Ising model on the triangles-in-kagome lattice, with J₁, J₁′, J₂, W and h

The infinite triangles-in-kagome lattice has sites (2,0), (0,2), (2,2) of type A and (−1,−1), (2,−1), (1,1), (2,1), (−1,2), (1,2) of type B, repeated with periods (4,0) and (0,4), with metric R² = x² + xy + y². Each site has a spin σ = ±1, and H = Σ J σᵢσⱼ + Σ W σᵢσⱼσₖ − Σ h σᵢ, counting each pair once, with couplings labelled by symmetry class. W acts on every image of the equilateral triangle (1,1), (2,1), (1,2) (2/9 per site).

class | R² | example | pairs per site
1 | 1 | (2,0) to (1,1), A–B | 4/3
1′ | 1 | (1,1) to (2,1), B–B | 2/3
2 | 3 | (2,0) to (1,2), A–B | 2/3

Bound the ground-state energy per site, E₀, for (J₁, J₁′, J₂, W, h) = (−5, 2, 1, −1, 1), (−4, 2, 2, 1, 1) and (3, 3, 1, 1, 1).

With spatial averages M = ⟨σ⟩, C = ⟨σᵢσⱼ⟩ and T = ⟨σᵢσⱼσₖ⟩, the energy per site is E = (4/3)J₁C₁ + (2/3)J₁′C₁′ + (2/3)J₂C₂ + (2/9)WT − (1/3)hM_A − (2/3)hM_B. An inequality that holds in every state of a small cluster can be averaged over all the cluster's symmetry images. That makes it a linear constraint on these moments in any configuration, periodic or not. Below, a, b, c, … are the values on a cluster's sites, in order, and brackets give the classes of their pairs. Each step adds a constraint that the last optimum violates, and minimizes E again. The steps were picked from a wider search, with the final certificate known.

For (−5, 2, 1, −1, 1), E = −(1/3)M_A − (2/3)M_B − (20/3)C₁ + (4/3)C₁′ + (2/3)C₂ − (2/9)T. Term by term, E ≥ −89/9 at the moments (M_A, M_B, C₁, C₁′, C₂, T) = (1, 1, 1, −1, −1, 1).
On the pair a (2,0), b (1,2) [types AB; in class 2], L₁ = ⟨(1−a)(1−b)⟩ = 1 − M_A − M_B + C₂ ≥ 0. It was −2 at the last optimum; now linear programming gives E ≥ −83/9 at (−1, 1, 1, −1, −1, 1).
On (1,1), (2,1) [types BB; in class 1′], L₂ = ⟨(1−a)(1−b)⟩ = 1 − 2M_B + C₁′ ≥ 0. It was −2; now E ≥ −80/9 at (0, 0, 1, −1, −1, 1).
On the equilateral triangle a (2,0), b (1,1), c (2,1) [types ABB; ab, ac in class 1; bc in 1′], ⟨(b+c−a)²⟩ = 3 − 4C₁ + 2C₁′ ≥ 1, as the sum is odd, so L₃ = 1 − 2C₁ + C₁′ ≥ 0. It was −2; now E ≥ −59/9 at (−1, 1, 1, 1, −1, 1).
On (2,0), (1,1), (1,2) [types ABB; ab in 1; bc in 1′; ac in 2], (a−b+c)² ≥ 1 gives L₄ = 1 − C₁ − C₁′ + C₂ ≥ 0. It was −2; now E ≥ −53/9 at (1, 1, 1, 1, 1, 1).
The certificate is E + 53/9 = (1/3)L₁ + (1/6)L₂ + (3/2)L₃ + (1/3)L₄ + (10/3)(1 − C₁) + (2/9)(1 − T), in which no term is negative. From above, a search of periodic cells suggests σ = +1 everywhere. Per cell 0 of 12, 0 of 6 and 0 of 6 pairs are antiparallel, which matches the optimum, so E₀ = −53/9.
Relative to the ordering energy (a uniformly random configuration’s energy minus this one’s), 53/9, the gap went 68%, 57%, 51%, 11%, 0, and dropping one constraint reopens it to 51% (L₃) or 11% (L₄). Dropping just L₁ or L₂ costs nothing. For general couplings the multipliers are h/3 on L₁, h/6 on L₂, (4J₁′ + 4J₂ − 3h)/6 on L₃, (2J₂ − h)/3 on L₄, (4h − 4J₁ − 4J₁′ − 6J₂)/3 on (1 − C₁) and −2W/9 on (1 − T). Varying h alone, the proof holds for 0 ≤ h ≤ 2.

For (−4, 2, 2, 1, 1), E = −(1/3)M_A − (2/3)M_B − (16/3)C₁ + (4/3)C₁′ + (4/3)C₂ + (2/9)T. With L₁ to L₄, E ≥ −35/9 at (1, 1, 1, 1, 1, −1).
The certificate is E + 35/9 = (1/3)L₁ + (1/6)L₂ + (13/6)L₃ + L₄ + (2/9)(1 + T). Take σ = −1 only where y ≡ 2 mod 4 (9-site cell). Per cell 4 of 12, 4 of 6 and 6 of 6 pairs are antiparallel, and the moments are (−1/3, 1/3, 1/3, −1/3, −1, −1), so E₀ = −35/9.
Relative to the ordering energy, 35/9, dropping one constraint reopens the gap to 11% (L₁), 5.7% (L₂), 111% (L₃) or 51% (L₄).

For (3, 3, 1, 1, 1), E = −(1/3)M_A − (2/3)M_B + 4C₁ + 2C₁′ + (2/3)C₂ + (2/9)T. With L₁ to L₄, E ≥ −62/9 at (0, 0, −1, −1, −1, −1).
On the sites of L₃, (a+b+c)² ≥ 1 gives L₅ = 1 + 2C₁ + C₁′ ≥ 0. It was −2; now E ≥ −29/9 at (−1, 1, −1, 1, −1, −1).
On (1,1), (2,1), (1,2) [types BBB], add these lines, whose means follow the arrows:
  −(a + b + c) → −3M_B
  −(ab + ac + bc) → −3C₁′
  3abc → 3T
Over 2³ states the least sum is −3, so L₆ = 1 − M_B − C₁′ + T ≥ 0. It was −2; now E ≥ −3 at (−1/3, 1/3, −1/3, −1/3, −1, −1).
On the sites of L₄, (a+b+c)² ≥ 1 gives L₇ = 1 + C₁ + C₁′ + C₂ ≥ 0. It was −2/3; now E ≥ −25/9 at (1/3, 1/3, −1/3, −1/3, −1/3, −1).
The certificate is E + 25/9 = (1/3)L₁ + (1/18)L₂ + (11/6)L₅ + (2/9)L₆ + (1/3)L₇. Take σ = −1 on type A and σ = +1 on type B. Per cell 12 of 12, 0 of 6 and 6 of 6 pairs are antiparallel, and the moments are (−1, 1, −1, 1, −1, 1), so E₀ = −25/9.
Relative to the ordering energy, 25/9, the gap went 148%, 16%, 8.0%, 0, and dropping one constraint reopens it to 24% (L₁), 4.0% (L₂), 112% (L₅), 16% (L₆) or 8.0% (L₇).

The searches whose results were kept took 0.02 s, with candidate clusters and inequalities already listed.